A conformal image of the disc, of degree 5

The region is the image of |z| < 1 under f = z + z²/2 + z³/6 + z⁴/16 + z⁵/20. Bound the lowest eigenvalue λ of the continuum −∇² with a hard wall.

Bounds are rounded outwards (lower ones down, upper ones up). Gaps and percentages come from the printed bounds.

Here f′ = 1 + z + z²/2 + z³/4 + z⁴/4. As (1 − z)f′ = 1 − z²/2 − z³/4 − z⁵/4 has a positive real part, f is close-to-convex and so one-to-one (Kaplan). Pulled back to the disc, with z = r exp(iθ), the problem is −∇²ψ = λ|f′|²ψ. The area is π(1 + 1/2 + 1/12 + 1/64 + 1/80) ≤ 1.61146π, so with j = 2.4048255…, Faber–Krahn gives λ ≥ j²/1.61146 ≥ 3.588. The trial state 1 − r² gives λ ≤ 1/(1/6 + 1/24 + 1/240 + 1/1920 + 1/3360) ≤ 4.688. The torsion function solves −∇²w₁ = |f′|² term by term:

source | term of w₁ | ∫source×w₁/π
1 | (1 − r²)/4 | 133/768
r² | (1 − r⁴)/16 | 0.059924
r⁴/4 | (1 − r⁶)/144 | 0.007660
r⁶/16 | (1 − r⁸)/1024 | 0.001166
r⁸/16 | (1 − r¹⁰)/1600 | 0.000786
2r × cos θ | (r − r³)/4 × cos θ | 13/240
r³ × cos θ | (r − r⁵)/24 × cos θ | 0.013777
r⁵/4 × cos θ | (r − r⁷)/192 × cos θ | 0.002091
r⁷/8 × cos θ | (r − r⁹)/640 × cos θ | 0.000703
r² × cos 2θ | (r² − r⁴)/12 × cos 2θ | 7/1440
r⁴/2 × cos 2θ | (r² − r⁶)/64 × cos 2θ | 0.001479
r⁶/4 × cos 2θ | (r² − r⁸)/240 × cos 2θ | 0.000498
r³/2 × cos 3θ | (r³ − r⁵)/32 × cos 3θ | 1/1536
r⁵/2 × cos 3θ | (r³ − r⁷)/80 × cos 3θ | 0.000439
r⁴/2 × cos 4θ | (r⁴ − r⁶)/40 × cos 4θ | 1/4800

The last column adds up to m₁ ≤ 0.32159. The disc with the same torsional rigidity πm₁ has a lower level (Kohler-Jobin), so λ ≥ j²/√(8m₁) ≥ 3.6055. Iterate −∇²wₙ₊₁ = |f′|²wₙ exactly, with mₙ = ∫|f′|²wₙ/π and m₀ = area/π. Then wₙ has the energy m₂ₙ₋₁/m₂ₙ, an upper bound, and the variance m₂ₙ₋₂/m₂ₙ − (m₂ₙ₋₁/m₂ₙ)². From below, Payne–Rayner's (∫ψ)² ≥ (4π/λ)∫ψ² gives λ²ⁿ⁺¹ ≥ 4/m₂ₙ, and Temple can use λ₂ ≥ 7.17, twice Faber–Krahn's bound (Krahn–Szegő).

n | m₂ₙ₋₁ | m₂ₙ | variance | Payne–Rayner | Temple | upper | Temple's gap/upper | time so far
1 | 0.32158669 | 0.085739915 | 4.727 | 3.5999 | 2.368 | 3.751 | 37% | 4 ms
2 | 0.023583034 | 0.0065193696 | 0.066 | 3.6105 | 3.598 | 3.6174 | 0.54% | 20 ms
3 | 0.0018038746 | 0.00049920750 | 0.00223 | 3.6114 | 3.61285 | 3.61348 | 0.017% | 50 ms

The best mixtures of the first two, three and four iterates put λ in [3.6051, 3.6140], [3.613309, 3.613333] and [3.613330, 3.613331]. Against the last upper bound, Faber–Krahn is 0.70% too low, and Kohler-Jobin 0.22%.